Building the Kantorovich potential of three electrons on 7 sites of a kagome lattice

A finite lattice model has three electrons, at most one per site. Along two unit vectors at 60°, the sites are A (3,0), B (3,1), C (1,2), D (2,2), E (3,2), F (1,3), G (0,4):

    A
     B
  C D E
   F
  G

The Coulomb pair energy 60/r is rounded to w = 60, 35, 30, 23, 20, 17 at squared distances r² = 1, 3, 4, 7, 9, 13. The mean occupations are ρ = A 0.2, B 0.5, C 0.5, D 0.6, E 0.6, F 0.1, G 0.5. A plan is a mixture of configurations (lists of occupied sites) with these means, and V is the least mean repulsion of any plan. No quantum state with these occupations has less.

The pair energies are
   B  C  D  E  F  G
A 60 30 35 30 23 17
B    35 60 60 30 20
C       60 30 60 35
D          60 60 30
E             35 23
F                60

Given any potential u on the sites, call a configuration's repulsion minus its sum of u its net energy. If c is the lowest of the 35 net energies, averaging gives V ≥ c + Σ u_i ρ_i. Start from the Fermi–Amaldi potential, 2/3 of Σ_{j≠i} w_ij ρ_j, rounded: u = A 63, B 76, C 67, D 83, E 68, F 91, G 46. The lowest is AEF, with c = 88 − 63 − 68 − 91 = −134, so V ≥ −134 + 206.8 = 72.8.

If every lowest configuration has at most k electrons in a set S, but ρ(S) > k, raising u on S by δ gains δ(ρ(S) − k), until a fuller configuration ties. Each step scans many sets for an S with a large gain. It lists the configurations that are lowest, then one that ties with them soonest and its present net energy.
1. S = BCDE has ρ = 2.2 but gets 1 from AEF. BCE has 3 there, at 125 − 76 − 67 − 68 = −86, so δ = 48/2 = 24. Now u = (63, 100, 91, 107, 92, 91, 46), c = −158, V ≥ 101.6.
2. S = DEG has ρ = 1.7 but gets 1 from AEF, BCE, BEF. DEG has 3 there, at 113 − 107 − 92 − 46 = −132, so δ = 26/2 = 13. Now u = (63, 100, 91, 120, 105, 91, 59), c = −171, V ≥ 110.7.
3. S = CDF has ρ = 1.2 but gets 1 from AEF, BCE, BEF, DEG. CDE has 2 there, at 150 − 91 − 120 − 105 = −166, so δ = 5. Now u = (63, 100, 96, 125, 105, 96, 59), c = −176, V ≥ 111.7.
4. S = ABCDFG has ρ = 2.4 but gets 2 from AEF, BCE, BEF, CDE, DEG. BDG has 3 there, at 110 − 100 − 125 − 59 = −174, so δ = 2. Now u = (65, 102, 98, 127, 105, 98, 61), c = −180, V ≥ 112.5.
5. S = ACG has ρ = 1.2 but gets at most 1 from AEF, BCE, BDG, BEF, CDE, DEG. ACE has 2 there, at 90 − 65 − 98 − 105 = −178, so δ = 2. Now u = (67, 102, 100, 127, 105, 98, 63), c = −182, V ≥ 112.9.
6. S = CFG has ρ = 1.1 but gets 1 from ACE, AEF, BCE, BDG, CDE, DEG. CEG has 2 there, at 88 − 100 − 105 − 63 = −180, so δ = 2. Now u = (67, 102, 102, 127, 105, 100, 65), c = −184, V ≥ 113.1.

The lowest configurations can now be mixed into ρ, and such a plan attains the bound:
probability | configuration | repulsion | sum of u
0.4 | BDG | 60 + 20 + 30 = 110 | 294
0.2 | CDE | 60 + 30 + 60 = 150 | 334
0.1 | ACE | 30 + 30 + 30 = 90 | 274
0.1 | AEF | 30 + 23 + 35 = 88 | 272
0.1 | BCE | 35 + 60 + 30 = 125 | 309
0.1 | CEG | 30 + 35 + 23 = 88 | 272
Hence V = 0.4·110 + 0.2·150 + 0.1·90 + 0.1·88 + 0.1·125 + 0.1·88 = 113.1, which is 42.06 below the mean field, Σ_{i<j} w_ij ρ_i ρ_j = 155.16. Relative to that 42.06, the gap was 96% initially, 27% after step 1, 3.3% after step 3 and 0.48% after step 5.